Replacing the long-range repulsion in a C₁₂H₁₂ hydrocarbon with one square by a short-range lower bound

The molecule is C₁₂H₁₂, with the SMILES C=CC=CC1=CC(=CC=C)C1=C. Its 12 carbons, numbered in that order, have one π orbital each, and the 12 bonds are 1–2–…–10, 11–12, 5–11 and 7–11. The Hamiltonian is H = −t Σ hᵢⱼ + U Σ nᵢ↑nᵢ↓ + Σ Vᵢⱼ(nᵢ − 1)(nⱼ − 1), where hᵢⱼ = Σσ (c†ᵢσ cⱼσ + h.c.) hops along a bond. Here t = 2.4 eV and U = 11.26 eV. The geometry is idealized as flat, with bonds of 1.4 Å, regular rings, radial bonds from the rings and 120° angles in the chains; 1–2–3–4, 2–3–4–5, 3–4–5–11, 11–7–8–9 and 7–8–9–10 are trans. The last sum has each pair of atoms once. At r Å apart, Vᵢⱼ is Ohno's form U/√(1 + (Ur/14.4)²) rounded to 0.01 eV, which at the shortest distances gives 7.59 eV at 1.40 Å, 6.11 eV at 1.98 Å and 5.25 eV at 2.425 Å.

E₀ is the lowest energy of this finite Pariser–Parr–Pople model with 12 π electrons. How much of the repulsion can a short-range model keep, while staying below it as an operator?

Bounds are rounded outwards (lower ones down, upper ones up), and the uniform repulsion W is rounded down. Errors come from the printed numbers.

Up to one-body terms the repulsion is ½Σᵢⱼ Vᵢⱼnᵢnⱼ, with Vᵢᵢ = U. Some of its rows are:
atom 1: 11.26, 7.59, 5.25, 3.67, 2.87, 2.60, 2.13, 1.79, 1.70, 1.46, 2.27, 2.00
atom 2: 7.59, 11.26, 7.59, 5.25, 3.67, 3.08, 2.50, 2.03, 1.87, 1.59, 2.79, 2.44
atom 3: 5.25, 7.59, 11.26, 7.59, 5.25, 4.30, 3.24, 2.50, 2.28, 1.87, 3.60, 2.93
atom 4: 3.67, 5.25, 7.59, 11.26, 7.59, 4.99, 3.98, 2.91, 2.50, 2.03, 4.99, 3.98
atom 5: 2.87, 3.67, 5.25, 7.59, 11.26, 7.59, 6.11, 3.98, 3.24, 2.50, 7.59, 4.99
atom 6: 2.60, 3.08, 4.30, 4.99, 7.59, 11.26, 7.59, 4.99, 4.30, 3.08, 6.11, 3.98

Put xᵢ = nᵢ − 1, so that Σxᵢ = 0; all eigenvalues below are on such neutral vectors. If V − W is positive semidefinite on them, dropping ½x·(V − W)x can only lower the energy. This is Onsager's argument, and it leaves the repulsion W and a one-body potential. The simpler model's ground state, tried in the full H, also gives an upper bound. A uniform on-site W can be as large as V's least eigenvalue, 1.672 eV, whose charge pattern is (0.01, −0.02, 0.11, −0.24, 0.47, −0.35, 0.48, −0.24, 0.11, −0.02, −0.50, 0.19). With W = 1.67 eV, the dropped term's mean in H's numerical ground state is spread over V's eigenvectors as follows.

eigenvalue v | ⟨x²⟩ along it | ½(v − 1.67)⟨x²⟩
1.672 | 0.6778 | 0.001
2.322 | 0.6223 | 0.203
2.621 | 0.5866 | 0.279
3.059 | 0.5299 | 0.368
3.565 | 0.5250 | 0.497
4.153 | 0.4734 | 0.588
5.782 | 0.2840 | 0.584
8.040 | 0.2085 | 0.664
9.123 | 0.1460 | 0.544
15.802 | 0.0863 | 0.610
21.628 | 0.0408 | 0.407

A small semidefinite program then chooses, for each of three ranges, a W that is positive semidefinite on neutral vectors and makes that mean nearly least, and V − W ⪰ 0 is checked exactly after rounding. The longest-ranged W is not shown. The table has each entry where some W isn't 0.

atom or pair | V | W on-site | W up to one bond
1 | 11.26 | 5.49 | 6.16
2 | 11.26 | 0.86 | 4.44
3 | 11.26 | 2.53 | 3.69
4 | 11.26 | 2.18 | 4.04
5 | 11.26 | 0.98 | 3.23
6 | 11.26 | 2.75 | 4.25
7 | 11.26 | 0.52 | 3.67
8 | 11.26 | 3.42 | 3.77
9 | 11.26 | 0.04 | 4.21
10 | 11.26 | 5.93 | 6.86
11 | 11.26 | 0.72 | 2.78
12 | 11.26 | 4.56 | 5.28
1–2 | 7.59 | 0 | 1.96
2–3 | 7.59 | 0 | 0.85
3–4 | 7.59 | 0 | 0.83
4–5 | 7.59 | 0 | 1.20
5–6 | 7.59 | 0 | 0.57
5–11 | 7.59 | 0 | 0.62
6–7 | 7.59 | 0 | 1.05
7–8 | 7.59 | 0 | 1.15
7–11 | 7.59 | 0 | 0.61
8–9 | 7.59 | 0 | 0.63
9–10 | 7.59 | 0 | 2.10
11–12 | 7.59 | 0 | 0.82

Each interacting model's energy is certified by Barta's inequality in Lieb's cone of spin-reflection-positive states, in about 8.2 s. The best determinant found, which breaks spin symmetry with |n↑ − n↓| up to 0.50, gives −23.074 eV, which is 1.887 eV above the last row's upper bound. Errors are measured from that bound, as shares of this correlation energy.

W | largest eigenvalue of V − W | dropped term's mean in H's state | Σ⟨nᵢ↑nᵢ↓⟩ in the simpler model | E₀ ≥ | E₀ ≤ | lower bound's error
none (Hartree) | 21.63 | 8.235 | 3.00 | −35.430 | −22.266 | 555%
uniform on-site | 19.96 | 4.745 | 2.64 | −30.723 | −23.559 | 305%
on-site | 19.25 | 3.321 | 2.41 | −28.966 | −23.996 | 212%
up to one bond | 15.09 | 1.580 | 2.27 | −26.763 | −24.670 | 95%
up to two bonds | 8.88 | 0.705 | 2.17 | −25.714 | −24.905 | 40%
all of V | 0.00 | 0.000 | 2.09 | −24.962 | −24.961 | –

Cutting V off in the fluctuations x, while keeping the one-body potential, isn't safe. Taking U alone or U and the bonds' Vᵢⱼ as W leaves least eigenvalues of −9.59 and −10.38 eV in V − W, and gives energies of about −14.439 and −34.944 eV, the first of which is above E₀.